Ground-state phase diagram of the lattice gas on the stretched triangular lattice

The infinite stretched triangular lattice consists of the integer points (x, y) with x + y even, with metric R² = x² + 5y². Each site has an occupation n = 0 or 1, and H = Σ V nᵢnⱼ + Σ W nᵢnⱼnₖ − Σ μ nᵢ, counting each pair once, with couplings labelled by symmetry class. W acts on every image of the triangle (−2,0), (0,0), (1,1) (4 per site).

class | R² | example | pairs per site
1 | 4 | (0,0) to (2,0) | 1
2 | 6 | (0,0) to (1,1) | 2

Bound the ground-state energy per site, E₀, for all real V₁, V₂, W and μ.

With spatial averages θ = ⟨n⟩, P = ⟨nᵢnⱼ⟩ and T = ⟨nᵢnⱼnₖ⟩, the energy per site is E = −μθ + V₁P₁ + 2V₂P₂ + 4WT. An inequality that holds in every state of a small cluster can be averaged over all the cluster's symmetry images. That makes it a linear constraint on these moments in any configuration, periodic or not. Below, a, b, c, … are the values on a cluster's sites, in order, and brackets give the classes of their pairs.

On the pair a (0,0), b (1,1) [in class 2], L₁ = ⟨(1−a)(1−b)⟩ = 1 − 2θ + P₂ ≥ 0.
On (0,0), (2,0) [in class 1], L₂ = ⟨(1−a)(1−b)⟩ = 1 − 2θ + P₁ ≥ 0.
On the triangle a (−2,0), b (0,0), c (1,1) [bc in class 2; abc in T], L₃ = ⟨bc(1−a)⟩ = P₂ − T ≥ 0.
On (−2,0), (0,0), (1,1) [ab in class 1; abc in T], L₄ = ⟨ab(1−c)⟩ = P₁ − T ≥ 0.
On (−2,0), (0,0), (1,1) [ab in class 1; bc in 2; abc in T], L₅ = ⟨b(1−a)(1−c)⟩ = θ − P₁ − P₂ + T ≥ 0.
On (0,0), (2,0), (1,1) [ab in 1; ac, bc in 2], the integer N = a+b−c has ⟨N⟩ = θ and ⟨N²⟩ = 3θ + 2P₁ − 4P₂, so N(N−1) ≥ 0 gives L₆ = θ + P₁ − 2P₂ ≥ 0.
On the sites of L₆, (a+b+c−1)(a+b+c−2) ≥ 0 gives L₇ = 1 − 3θ + P₁ + 2P₂ ≥ 0.
On the parallelogram a (0,0), b (2,0), c (−1,1), d (1,1), add these lines, whose means follow the arrows:
  −2(b + c) − 3(a + d) → −10θ
  ab + cd → 2P₁
  2ad + ac + bd → 4P₂
  abc + bcd → 2T
Over 2⁴ states the least sum is −4, so L₈ = 2 − 5θ + P₁ + 2P₂ + T ≥ 0.

These, with the obvious T ≥ 0, enclose a polytope with 8 vertices. As E is linear, its least value at a vertex bounds E₀ from below.

vertex | k with Lₖ = 0 | θ | P₁ | P₂ | T | E
I | 1, 2, 3, 4, 5, 6 | 1 | 1 | 1 | 1 | V₁ + 2V₂ + 4W − μ
II | 3, 4, 5, 6 | 0 | 0 | 0 | 0 | 0
III | 1, 3, 5, 7, 8 | 1/2 | 1/2 | 0 | 0 | (V₁ − μ)/2
IV | 2, 4, 6, 7, 8 | 1/2 | 0 | 1/4 | 0 | (V₂ − μ)/2
V | 1, 2, 3, 4, 7, 8 | 2/3 | 1/3 | 1/3 | 1/3 | (V₁ + 2V₂ + 4W − 2μ)/3
VI | 3, 4, 7 | 1/3 | 0 | 0 | 0 | −μ/3
VII | 1, 2, 5, 8 | 3/4 | 1/2 | 1/2 | 1/4 | (2V₁ + 4V₂ + 4W − 3μ)/4
VIII | 2, 5, 6, 8 | 3/5 | 1/5 | 2/5 | 0 | (V₁ + 4V₂ − 3μ)/5

Periodic structures realize these:
I: the full lattice.
II: the empty lattice.
III: particles only where x ≡ 0 mod 2 (2-site cell).
IV: particles only where x − y ≡ 0 mod 4 (2-site cell).
V: vacancies only where x ≡ 0 mod 3 (3-site cell).
VI: particles only where x ≡ 0 mod 3 (3-site cell).
VII: vacancies only at (0,0), with periods (4,0), (2,2) (4-site cell).
VIII: vacancies only where x ≡ 0, 1 mod 5 (5-site cell).

As all 8 are realized, the bound is always exact. A realized vertex is a ground state wherever no adjacent vertex (in brackets) is lower, for example:
VI: μ ≥ 0 (II), 3V₁ ≥ μ (III), 3V₂ ≥ μ (IV), V₁ + 2V₂ + 4W ≥ μ (V).
VII: 2V₁ + 4V₂ + 12W ≥ μ (I), μ ≥ 4V₂ + 4W (III), 4W + μ ≥ 2V₁ + 4V₂ (V), 3μ ≥ 6V₁ + 4V₂ + 20W (VIII).
VIII: 2V₁ + 3V₂ + 10W ≥ μ (I), 3μ ≥ V₁ + 4V₂ (II), 3V₁ + μ ≥ 8V₂ (III), μ ≥ 2V₁ + 3V₂ (IV), 6V₁ + 4V₂ + 20W ≥ 3μ (VII).

The last table starts from the box in which each moment has its own range, and admits the Lₖ by cluster size. It counts the region's vertices and those that a structure realizes. The searches whose results were kept took 0.04 s, with candidate clusters and inequalities already listed.

inequalities | vertices | realized | relative volume
none | 16 | 2 | 196
up to 2 sites | 16 | 2 | 131
up to 3 sites | 8 | 7 | 1.05
up to 4 sites | 8 | 8 | 1.00